Weighted clusters for a compass-type model on the boracite net, K = (1, 1, 1)

Spins 1/2 with Pauli matrices σ = (X, Y, Z) sit on the infinite boracite net (four- and three-coordinated sites). Its 3D cell has seven sites (A, B, C, D1 to D4), and D3(−1,0,0) is D3 shifted by (−1,0,0) cells. Each cell's twelve bonds form three symmetry classes:
class 1, K₁ = 1: x-bonds A–D3(−1,0,0), A–D4; y-bonds A–D1, A–D2 (making four-arm stars)
class 2, K₂ = 1: x-bonds B–D3, B–D4(1,1,0); y-bonds B–D1(0,1,0), B–D2 (making four-arm stars)
class 3, K₃ = 1: x-bonds C–D1, C–D2(0,0,1); y-bonds C–D3, C–D4(1,0,1) (making four-arm stars)
H = Σ K σᵞᵢσᵞⱼ counts each bond once. Here γ is the bond's own axis. Bound the ground-state energy per site, e.

Bounds are rounded outwards (lower ones down, upper ones up). Gaps and percentages come from the printed numbers.

Let k₁, k₂, k₃ be the means of ⟨σᵞσᵞ⟩ over each class. Then e = (4/7)k₁ + (4/7)k₂ + (4/7)k₃. A symmetry that permutes the bonds' axes permutes X, Y and Z with them, by a rotation that includes time reversal if the permutation is odd. A site's half of its bonds splits by axis into anticommuting sums, with norms (1, 1) at A, (1, 1) at B, (1, 1) at C and (0.5, 1) at D1. Their squares add, so e ≥ −(1/7)√(1² + 1²) − (1/7)√(1² + 1²) − (1/7)√(1² + 1²) − (4/7)√(0.5² + 1²) ≥ −1.2450.

Any state bounds e from above. These repeat a unit along the given cell vectors, perhaps with commuting or disjoint gates on top, so that interval arithmetic can evaluate them on the infinite lattice.
optimized unit | repeated by | e ≤
seven unentangled spins | (1,0,0) (0,1,0) (0,0,1) | −0.9035
seven spins with 12 commuting gates exp(−iθSᶻSᶻ), one a bond, in local axes | (1,0,0) (0,1,0) (0,0,1) | −0.9824
one 15-site and one 13-site cluster | (1,0,1) (1,0,−1) (0,2,0) | −0.9768
two 14-site clusters joined by seven 4-site gates | (2,0,0) (0,1,1) (0,1,−1) | −0.9899

For Anderson's cluster bound, spread one cell's total couplings, 4 for k₁, 4 for k₂ and 4 for k₃, over the matching terms in a cluster, to make an operator W. Averaged over its symmetry copies, ⟨W⟩ = 7e in the ground state, so e ≥ λ/7 for its lowest eigenvalue λ. The weights can be tuned, and other terms added with weights that cancel over equivalent places, since neither changes that average. These are five of 36 clusters tried with tuned weights, each the best trade-off of bound and simplicity in its size range, except IV, picked as a weaker contrast:
I, a class-2 bond with four of its five neighbours: B, D3, D2, C, A(1,0,0), D1(0,1,0)
II, D1 with its three neighbours and four further sites: D1, A, B(0,−1,0), C, D2, D3, D4(1,0,0), D3(−1,0,0)
III, a hexagon with four of its nine neighbours and one further site: A, D1, C, D3, B, D2, A(1,0,0), B(0,−1,0), C(0,0,−1), D4(1,0,0), D3(−1,0,0)
IV, A with its four neighbours and six further sites: A, D1, D2, D3(−1,0,0), D4, B(−1,−1,0), B(−1,0,0), B(0,−1,0), B, C(−1,0,−1), C(−1,0,0)
V, an octagon with four of its twelve neighbours: A, D2, B, D1(0,1,0), A(0,1,0), D4(0,1,0), B(−1,0,0), D3(−1,0,0), C(−1,0,0), C(0,1,0), C(0,0,−1), C(−1,1,−1)

The table has certified lower bounds on e, with the number of free weights in brackets. The gap is from a row's best bound to the best trial state's energy, relative to that energy's magnitude, 0.9899.
cluster | sites | bonds by class | equal weights | tuned weights | added pair terms | added four-site terms | gap | seconds
I | 6 | 1+3+1 | −1.2197 | −1.1668 (2) | −1.1668 (8) | none free | 18% | 0.1
II | 8 | 3+2+2 | −1.1822 | −1.1166 (4) | −1.1068 (34) | not run | 12% | 0.6
III | 11 | 5+4+4 | −1.1034 | −1.0848 (10) | −1.0810 (100) | not run | 9.2% | 12
IV | 11 | 4+4+2 | −1.2649 | −1.1643 (2) | −1.0993 (33) | not run | 11% | 5
V | 12 | 4+4+4 | −1.1507 | none free | none free | not run | 16% | 0.5
On III, tuned weights close 16% of the gap from −1.1034 and added pair terms 3.3%. The 11 sites of III beat the 12 of V by 0.0697.

Number the sites of III from 1 to 11. Each row's terms share its weight evenly.
for | terms | equal weight | mean in a ground state of that W | tuned weight
k₁ | 1–2 | 0.8 | −0.566 | 1.09
k₁ | 1–6 | 0.8 | −0.566 | 1.07
k₁ | 1–11 | 0.8 | −0.712 | 1.21
k₁ | 4–7 | 0.8 | −0.873 | 0.32
k₁ | 7–10 | 0.8 | −0.873 | 0.31
k₂ | 2–8 | 1 | −0.567 | 1.06
k₂ | 4–5 | 1 | −0.750 | 0.94
k₂ | 5–6 | 1 | −0.567 | 1.06
k₂ | 8–10 | 1 | −0.750 | 0.94
k₃ | 2–3 | 1 | −0.666 | 1.16
k₃ | 3–4 | 1 | −0.443 | 0.86
k₃ | 6–9 | 1 | −0.666 | 1.13
k₃ | 9–10 | 1 | −0.443 | 0.85
Equal weights let k₁ be −0.873 on 7–10 but −0.566 on the equivalent 1–6. Tuning gives these two terms the weights 0.31 and 1.1, and both means become −0.655 in a mixture of the tuned W's lowest states. With these rounded weights, interval Cholesky factorization proves W ≥ −7.5931, so e ≥ −1.0848.

The best lower bound is the table's entry for III with added pair terms, whose certificate isn't printed. So −1.0810 ≤ e ≤ −0.9899, which is 0.0864 to 0.1775 below the unentangled state's −0.9035. Diagonalizing 14 sites with periods (1,0,1) (1,0,−1) (0,1,0) gives an uncertified −1.0333.
uncertified mean | optimum of cluster III | best trial state | difference × coefficient in e
k₁ | −0.6442 | −0.6104 | 0.0193
k₂ | −0.6612 | −0.6081 | 0.0303
k₃ | −0.5864 | −0.5139 | 0.0414
The last column adds up to 0.0910, which differs from cluster III's gap of 0.0911 owing to rounding.

Retuning cluster III, without added terms, at other values of K₂ gives these bounds, beside its uncertified means:
K₂ | e ≥ | k₁ | k₂ | k₃
0.25 | −0.8141 | −0.64 | −0.58 | −0.64
0.5 | −0.9006 | −0.65 | −0.62 | −0.62
0.75 | −0.9914 | −0.65 | −0.65 | −0.60
1.25 | −1.1799 | −0.66 | −0.67 | −0.57
1.5 | −1.2761 | −0.66 | −0.68 | −0.56
2 | −1.4711 | −0.66 | −0.69 | −0.54
Used as a trial state at another K₂, the original ground state has energy e + ((4/7)k₂)(K₂ − 1), which can't be below that row's bound. Since e ≤ −0.9899, K₂ = 2 gives k₂ ≥ (−1.4711 + 0.9899)/(4/7) ≥ −0.843 and K₂ = 0.25 gives k₂ ≤ (−0.8141 + 0.9899)/(−3/7) ≤ −0.410.